Bounds on the occupation of orbital 4: 3 electrons in 4 orbitals of ScF⁻

ScF⁻. It lies along z. We keep 3 electrons in 4 localized ROHF/def2-SVP orbitals of the doublet, and freeze the other 28. Filled in the mean field: 1 = s(Sc). Half filled: 2 = dxy(Sc). Empty: 3 = dz²(Sc), 4 = outer s(Sc). Outer orbitals lie beyond the valence shells.
H = Σ h_pq E_pq + ½ Σ (pq|rs) (E_pq E_rs − δ_qr E_ps), where E_pq = a†_p↑ a_q↑ + a†_p↓ a_q↓. It is defined by these rounded integrals, in millihartree, with h_pq = h_qp and (pq|rs) = (qp|rs) = (rs|pq). Any others are small, and are set to zero.
h11 = −476, h22 = −606, h33 = −508, h44 = −281, h13 = 21, h14 = 131, h34 = −17
(11|11) = 195, (11|22) = 244, (11|33) = 243, (11|44) = 171, (22|22) = 571, (22|33) = 513, (22|44) = 227, (33|33) = 557, (33|44) = 226, (44|44) = 157
(12|12) = 7, (13|13) = 9, (14|14) = 30, (23|23) = 24, (24|24) = 7, (34|34) = 8
(11|13) = −1, (11|14) = −44, (11|34) = −4, (22|13) = −23, (22|14) = −89, (22|34) = 2, (33|13) = −17, (33|14) = −88, (33|34) = −8, (44|13) = −2, (44|14) = −36, (44|34) = −4
(12|23) = −5, (12|24) = −6, (13|14) = 1, (13|34) = −7, (14|34) = 3, (23|24) = 4

Let A = n4, which lies between 0 and 2. Its mean ⟨A⟩ in the state of the lowest doublet level of one symmetry is the occupation of orbital 4. The aim is to bound it from both sides. The exact low levels and their states were computed first, by diagonalization. No proof relies on them, but they were used to pose the problem, and help to choose the symmetry, where to start and which bounds to try or keep. A ket such as |ud0u⟩ is the normalized, spin-adapted configuration with those occupations n1, n2, …, where u and d are single electrons that raise and lower the running spin by ½ (Condon–Shortley phases, creators in orbital order). Numbers are shown rounded, so 0.00 need not be exactly zero, and bounds are rounded outwards. Any number whose inputs aren't all shown comes from unrounded values, and a list of the lowest or largest may stop within a tie.

Setting up
Every term of H conserves the parity of n2. E₁ ≤ E₂ ≤ … are the levels of H on the 9 doublet configurations of 3 electrons with n2 odd.
Measure energies from ⟨2u00|H|2u00⟩ = 2h11 + h22 + (11|11) + 2(11|22) − (12|12) = −2·476 − 606 + 195 + 2·244 − 7 = −882. The mean field of |2u00⟩, F_pq = h_pq + Σ_r n_r [(pq|rr) − ½(pr|rq)], has F11 = −40.5, F22 = 160.5, F33 = 470, F44 = 254.5 and F34 = −26, with the rest at most 1 in size.
The lowest diagonal energies:
  |2u00⟩ at 0
  ⟨ud0u|H|ud0u⟩ = F44 − F11 − (11|44) + 1.5(12|12) + ½(14|14) = 254.5 + 40.5 − 171 + 1.5·7 + ½·30 = 149.5 (s(Sc) → outer s(Sc))
  ⟨uu0d|H|uu0d⟩ = F44 − F11 − (11|44) − ½(12|12) + 1.5(14|14) + (24|24) = 254.5 + 40.5 − 171 − ½·7 + 1.5·30 + 7 = 172.5
  ⟨udu0|H|udu0⟩ = F33 − F11 − (11|33) + 1.5(12|12) + ½(13|13) = 470 + 40.5 − 243 + 1.5·7 + ½·9 = 282.5 (s(Sc) → dz²(Sc))
  |uud0⟩ at 301.5

A lower bound on E₂
Bounds on E₂, E₃, E₄ and E₅ were sought with 283 choices of the squares to drop, and the one below was picked for a wide gap, favouring fewer states to follow. For any occupations ν, put ρ_pp = n_p − ν_p and, for p < q, ρ_pq = E_pq + E_qp. With a and b running over these pairs, H = c + Σ u_a ρ_a + W, where W = ½ Σ (a|b) ρ_a ρ_b and u_pq = h_pq + Σ_r [ν_r (pq|rr) − ½(pr|rq)]. Any part of W with a positive definite matrix is a sum of squares and can be dropped, as in Onsager's argument.
Take ν from |2u00⟩, so that u_pq = F_pq + ½ Σ_r (ν_r − 1)(pr|rq):
  u11 = −40.5 + ½(195 − 9 − 30) = 37.5
  u22 = 160.5 + ½(7 − 24 − 7) = 148.5
  u33 = 470 + ½(9 − 557 − 8) = 192
  u44 = 254.5 + ½(30 − 8 − 157) = 187
  u13 = 6, u14 = 0.5, u34 = −19.5
There W has the mean ½ Σ (pq|pq)⟨ρ_pq²⟩ = ½·7 + 9 + 30 + ½·24 + ½·7 = 58, so c = −58. The matrix (a|b) is positive definite, by an exact check, so W ≥ 0. That leaves the one-electron operator −281.5 + Σ u_pq E_pq. Rotating the orbitals within each symmetry to diagonalize u turns its diagonal into 37.3, 148.5, 209.3 and 170.0. The lowest fillings in this sector:
  2100, one doublet: −281.5 + 2·37.26 + 148.5 = −58.5
  1101, two doublets: −58.5 − 37.3 + 170.0 = 74.2
  1110, two doublets: −58.5 − 37.3 + 209.3 = 113.5
So E₁ ≥ −59 and E₂ ≥ 74.

A trial state for E₁
Let ψ be the normalized lowest state in a trial space of selected configurations, with the mean μ (an upper bound), the residual r = (H − μ)ψ and the variance σ² = |r|². Select |2u00⟩. Then μ = 0.0 and σ² = 1080. If the first level is E and the second is at least β > μ, then ⟨(H − E)(H − β)⟩ ≥ 0 gives Temple's bound E ≥ μ − σ²/(β − μ), whose last term is the loss. With β = 74, E₁ ≥ 0.0 − 1077/74 = −14.6. Adding a configuration f, with residual r and Δ = H_ff − μ, should lower μ by the second-order gain √(Δ²/4 + r²) − Δ/2 ≈ r²/Δ. Each addition cancels its share of σ², but brings new residuals.
Candidates to add:
  |ud0u⟩: r = −7.07, Δ = 149.5, gain 0.33, share 5%
  |0u20⟩: r = 9, Δ = 819, gain 0.099, share 7.5%
  |0u02⟩ (s(Sc)² → outer s(Sc)²): r = 30, Δ = 318, gain 2.8, share 84%
Add |0u02⟩, the best one of these for the window. Then μ = −2.81 and σ² = 188. So E₁ ≥ −2.805 − 187.6/76.8 = −5.25. Instead, |ud0u⟩ gives μ = −0.33, σ² = 1045.3, E₁ ≥ −14.40; |0u20⟩ gives μ = −0.10, σ² = 992.7, E₁ ≥ −13.50.

Bounds on ⟨A⟩, round 1
Here ψ = 1.00|2u00⟩ − 0.09|0u02⟩. In ψ, A has the mean a = 2·0.093² = 0.0173 and the spread ΔA = 0.185. If ψ makes the angle θ with the true state Ψ, then μ − E ≥ (β − E) sin²θ (Eckart), and with Temple's bound on E this gives tan θ ≤ σ/(β − μ). Here tan θ ≤ τ = 13.7/76.8 = 0.178.
Splitting Ψ along and across ψ gives ⟨A⟩ − a as a cross term of size at most ΔA sin 2θ, plus sin²θ times a mean of A − a.
From its spread, ⟨A⟩ is between 0.0173 − 0.185·0.346 − 0.0173·0.0308 and 0.0173 + 0.185·0.346 + 1.98·0.0308, so in [−0.048, 0.143].
If Ψ ∝ ψ + χ with χ ⊥ ψ, then |χ| ≤ τ and ⟨A⟩ − a = (2⟨χ|A|ψ⟩ + ⟨χ|A − a|χ⟩)/(1 + |χ|²), whose cross term the response φ makes second order. Solve (H − μ)φ = (A − a)ψ in the trial space, with φ ⊥ ψ, and let s = (A − a)ψ − (H − μ)φ be what's left outside. Then ⟨φ|H − E|Ψ⟩ = 0 gives ⟨χ|A|ψ⟩ = χ·s − (μ − E) χ·φ. Here φ = −0.00057|0u02⟩ − 0.000053|2u00⟩, with |φ| = 0.000573, leaves s = −0.016|0uud⟩ − 0.0083|uu0d⟩ + 0.0060|0udu⟩ + …, with |s| = 0.0198. The cross term is at most 2·0.1783·(0.0198 + 2.44·0.000573) = 0.00756, and τ² = 0.0318. From the response, ⟨A⟩ is between 0.0173 − 0.00756 − 0.0173·0.0318 and 0.0173 + 0.00756 + 1.98·0.0318, so in [0.009, 0.088].
If H + λA ≥ L and E ≤ U, then λ⟨A⟩ ≥ L − U. As the lowest level of H + λA is about E + λ⟨A⟩ − κλ², bounds with a window w lose about w/|λ| + κ|λ|, which is least at λ² = w/κ. Second order suggests κ ≈ φ·Aψ + Σ s²/Δ = 0.00011. For a window of 2.4, that suggests |λ| ≈ 150 and an error of 0.032. Scan Temple's bound for H + λA over 17 values of |λ| from 0.5 to 1000, in the same trial space, with β moved by the least value of λA. For each sign, the rows have the best λ, perhaps a neighbour of it, and the one nearest the estimate:
  λ = 150: μ = −1.453, σ² = 180.3, β = 74, L = −3.85, so ⟨A⟩ ≥ (−3.85 + 2.8)/150 = −0.007
  λ = 500: μ = −0.68, σ² = 178, β = 74, L = −3.07, so ⟨A⟩ ≥ (−3.07 + 2.8)/500 = −0.001
  λ = 1000: μ = −0.39, σ² = 177.4, β = 74, L = −2.78, so ⟨A⟩ ≥ (−2.78 + 2.8)/1000 = 0.000
  λ = −20: μ = −3.2, σ² = 190, β = 34, L = −8.4, so ⟨A⟩ ≤ (−2.8 + 8.4)/20 = 0.280
  λ = −30: μ = −3.4, σ² = 192, β = 14, L = −14.5, so ⟨A⟩ ≤ (−2.8 + 14.5)/30 = 0.390
  λ = −150: μ = −22.3, σ² = 552, β = −226, no bound
Together, ⟨A⟩ ≥ 0.009 from the response, and ⟨A⟩ ≤ 0.088 from the response.

Improving the trial state for E₁
Candidates to add:
  |uud0⟩: r = 0.996·3.7 + 0.093·3.7 = 4.0, Δ = 304, gain 0.053, share 9%
  |udu0⟩: r = −0.996·4.95 + 0.093·2.1 = −4.73, Δ = 285, gain 0.078, share 12%
  |uu0d⟩: r = 0.996·2.45 + 0.093·14.7 = 3.81, Δ = 175, gain 0.083, share 8%
  |ud0u⟩: r = −0.996·7.07 = −7.0, Δ = 152, gain 0.32, share 26%
  |0u20⟩ (s(Sc)² → dz²(Sc)²): r = 0.996·9 − 0.093·8 = 8.2, Δ = 822, gain 0.082, share 36%
  |0uud⟩: r = 0.093·28.2 + 0.996·1.22 = 3.84, Δ = 439, gain 0.034, share 8%
Add all but |uud0⟩ and |uu0d⟩, the best four of these for the window. Then μ = −3.40 and σ² = 35.2. So E₁ ≥ −3.397 − 35.24/77.4 = −3.86. Choosing by gain gives μ = −3.46, σ² = 44.6, E₁ ≥ −4.04. Choosing by share gives μ = −3.38, σ² = 47.1, E₁ ≥ −3.99.

Bounds on ⟨A⟩, round 2
In ψ, A has the mean a = 2·0.0934² + 0.049² + 0.011² = 0.0200 and the spread ΔA = 0.192. Here tan θ ≤ τ = 5.94/77.4 = 0.0767.
From its spread, ⟨A⟩ is between 0.020 − 0.192·0.153 − 0.0200·0.00585 and 0.020 + 0.192·0.153 + 1.98·0.00585, so in [−0.010, 0.061].
Here φ = −0.00057|0u02⟩ + 0.00032|ud0u⟩ − 0.000071|2u00⟩ − 0.000063|0uud⟩ + …, with |φ| = 0.000662, leaves s = −0.015|uu0d⟩ + 0.0087|0udu⟩ + 0.00098|uud0⟩, with |s| = 0.0171. The cross term is at most 2·0.0767·(0.0171 + 0.455·0.000662) = 0.00267, and τ² = 0.00588. From the response, ⟨A⟩ is between 0.0200 − 0.00267 − 0.0200·0.00588 and 0.0200 + 0.00267 + 1.98·0.00588, so in [0.0172, 0.0344].
Second order suggests κ ≈ φ·Aψ + Σ s²/Δ = 0.000125. For a window of 0.455, that suggests |λ| ≈ 60 and an error of 0.015. Scan Temple's bound for H + λA over 17 values of |λ| from 0.5 to 1000, in the same trial space, with β moved by the least value of λA. For each sign, the rows have the best λ, perhaps a neighbour of it, and the one nearest the estimate:
  λ = 70: μ = −2.4201, σ² = 27.81, β = 74, L = −2.785, so ⟨A⟩ ≥ (−2.785 + 3.39)/70 = 0.008
  λ = 100: μ = −2.162, σ² = 26.1, β = 74, L = −2.505, so ⟨A⟩ ≥ (−2.505 + 3.39)/100 = 0.008
  λ = −20: μ = −3.85, σ² = 39.2, β = 34, L = −4.89, so ⟨A⟩ ≤ (−3.39 + 4.89)/20 = 0.075
  λ = −30: μ = −4.13, σ² = 41.7, β = 14, L = −6.44, so ⟨A⟩ ≤ (−3.39 + 6.44)/30 = 0.102
  λ = −70: μ = −5.8, σ² = 59.5, β = −66, no bound
Together, ⟨A⟩ ≥ 0.0172 from the response, and ⟨A⟩ ≤ 0.0344 from the response.

Result
So ⟨A⟩ lies in [0.0172, 0.0344]. Diagonalization gives ⟨A⟩ = 0.02167 and tan θ = 0.031 (computed).